Is AuH₂⁻ linear or bent?

Let ρ be the departure of the H–Au–H angle of AuH₂⁻ from 180°, in radians, and model the bend as motion in a whole plane with radius ρ. In cm⁻¹,

H = −12.1∇² + V, V = 11639ρ² − 2878ρ⁴ + 621ρ⁶.

V was fitted to CCSD(T)/def2-TZVPPD energies along a relaxed scan to ρ = 0.8 (rms error under 0.5 cm⁻¹), and K = 12.1 comes from the mass-weighted length of that path's inner part; the rounded numbers define H. Its levels E(n, ℓ) have n radial nodes and angular momentum ℓ. Bound γ = 1 − 4[E(0,1) − E(0,0)]/[E(1,0) − E(0,0)], which is −1 for a harmonic linear molecule and +1 for a rigidly bent one. All claims are about this model, not about experiment.

Bounds, including derived ones, are rounded outwards (lower ones down, upper ones up). Slacks come from the printed numbers.

V is lowest at 180°, with harmonic quantum 2√(12.1·11639) = 750.6. Put t = ρ². The uncertainty relation in sector ℓ is ⟨−∇²⟩⟨t⟩ ≥ (ℓ + 1)², so a line under V(t) gives a bound. V exceeds its tangent at t = b by (−2878 + 1242b + 621t)(t − b)², which is nonnegative only for b ≥ 2.31. For ℓ = 0, b = 2.3173 gives −0.47 + 2√(12.1·8304.7063), so E(0,0) ≥ 633. For ℓ = 1, b = 2.3173 gives −0.47 + 4√(12.1·8304.7063), so E(0,1) ≥ 1267. For ℓ = 2, b = 2.3173 gives −0.47 + 6√(12.1·8304.7063), so E(0,2) ≥ 1901.

From above, the radial function ρ^p exp(−kt) has ⟨tʲ⟩ = (p + 1)…(p + j)/(2k)ʲ and kinetic energy 2Kk(1 + ℓ²/p), or 2Kk at ℓ = 0. For ℓ = 0, p = 0 and k = 15.3 give kinetic energy 370.2600 and ⟨V⟩ = 380.3595 − 6.1472 + 0.1300, so E(0,0) ≤ 744.603. For ℓ = 1, p = 1 and k = 15.1 give kinetic energy 730.8400 and ⟨V⟩ = 770.7947 − 18.9334 + 0.5411, so E(0,1) ≤ 1483.243. For ℓ = 2, p = 2 and k = 15 give kinetic energy 1089.0000 and ⟨V⟩ = 1163.9000 − 38.3733 + 1.3800, so E(0,2) ≤ 2215.907.

Barta's bound, the least local energy Hψ/ψ of a nodeless radial function, can follow the shape of V. The function exp(−7.8347t)(1 + 0.26t)^(−29) has local energy

(744.135 + 395.324t + 168.273t² − 289.597t³ + 128.367t⁴ + 41.9796t⁵)/(1 + 0.26t)²,

which dips to 744.135 at t = 0 and 744.194 at t = 0.83. The table gives its minimum, checked by Sturm's theorem, and each bound's slack, which is its distance to the opposite bound in the last row of the final table, relative to the zero-point energy 744.6.

ℓ | Barta's function | bound | slack | slack of the tangent | slack from above
0 | exp(−7.8347t)(1 + 0.26t)^(−29) | 744.13 | 0.062% | 15% | 0.0019%
1 | ρ exp(−5.9378t)(1 + 0.204t)^(−46) | 1483.139 | 0.0086% | 29% | 0.0054%
2 | ρ² exp(−6.639t)(1 + 0.227t)^(−38) | 2215.65 | 0.025% | 42% | 0.0095%

E(1,0) has a node, so Barta's bound does not reach it. Write V = −4700.864 + 10128.12ρ² + (599.6 + 621ρ²)(ρ² − 2.8)², and replace the square of R = ρ² − 2.8 by RPR ≤ R², where P projects on N states of the oscillator in front (and likewise for ρR, with ρ times those states), as Bazley and Fox do. That lowers every level and leaves a finite matrix. With Ritz values from above, in N + 2 states:

N | E(0,0) | E(0,1) | E(0,2) | E(1,0) | γ | time
1 | [−2451, 745] | [−1760, 1484] | [−1069, 2216] | [−1201, 2211] | no bound | 10 ms
2 | [−926, 745] | [−243, 1484] | [442, 2216] | [200, 2210] | no bound | 10 ms
3 | [577, 745] | [1255, 1484] | [1935, 2216] | [744, 2210] | no bound | 10 ms
4 | [744.58850, 744.58853] | [1483.2030, 1483.2031] | [2215.8365, 2215.8367] | [2063, 2210] | [−1.25, −1.01] | 10 ms
5 | [744.58852, 744.58853] | [1483.2030, 1483.2031] | [2215.8366, 2215.8367] | [2209.9281, 2209.9284] | [−1.01623, −1.01622] | 10 ms

So in this model AuH₂⁻ is close to the linear limit. E(1,0) − E(0,2), which is zero for an oscillator, lies in [−5.9086, −5.9082].

Gaps and ratios use the printed bounds unless stated. Intermediate decimals and uncertified values are each rounded from full precision. The verdict uses the row N = 5.